Testing the harmonic approximation for a quadratic-plus-octic potential in five dimensions

A particle in five dimensions has H = −∇² + V with V = r⁸/4 + 9r² (ħ²/2m = 1). E₀ is its lowest energy with angular momentum ℓ = 3. Let C be the estimate of E₀ from the harmonic approximation at the minimum of V. Prove or refute the claim E₀ ≥ C.

Bounds are rounded outwards (lower ones down, upper ones up). Gaps and percentages come from the rounded numbers as printed.

Writing ψ = r³Yf(r), with Y a spherical harmonic, makes f a radial function in 11 dimensions, with ∇²f = f″ + 10f′/r and weight r¹⁰.

V is least at r = 0, where V ≈ 9r², an 11-dimensional oscillator. So C = 11·3 = 33.

For real W(r), integrating ‖f′ + Wf‖² by parts gives H = A†A + U, with A = d/dr + W and U = V + div W − W², where div W = W′ + 10W/r (it is enough to treat f that vanish near r = 0). As A†A ≥ 0, E₀ ≥ inf U, and a number lies under U if the difference can be written with no negative term. With W = ar, U = r⁸/4 + (9 − a²)r² + 11a, and inf U is largest near a = 3.56. For W = 7r/2,
  div W = 77/2 and W² = 49r²/4
  U = r⁸/4 − 13r²/4 + 77/2
  U − 209/6 = r⁸/4 − 13r²/4 + 11/3 = (1/4)(r⁴ − 2)² + (r² − 13/8)² + 5/192 ≥ 0
so E₀ ≥ 209/6 > 34.83. That exceeds C, so the claim is true here.

Upper bound. The mean energy of any trial state is at least E₀. The state f = e^(−ar²/2) has ⟨rⁿ⁺²⟩/⟨rⁿ⟩ = (n + 11)/(2a), and kinetic energy 11a/2. So ⟨H⟩ = 11a/2 + 36465/(64a⁴) + 99/(2a), which has a minimum near a = 3.96, and a = 15/4 gives E₀ ≤ 165/8 + 9724/3375 + 66/5 < 36.71.

So 34.83 ≤ E₀ ≤ 36.71, a gap of 5.2% of the height above the bottom of the well. Numerically (uncertified) E₀ ≈ 36.370. On the same scale the lower bound misses it by 4.2%, and the upper by 0.93%. C = 33 lies below the numerical E₀ by 9.3% of that scale.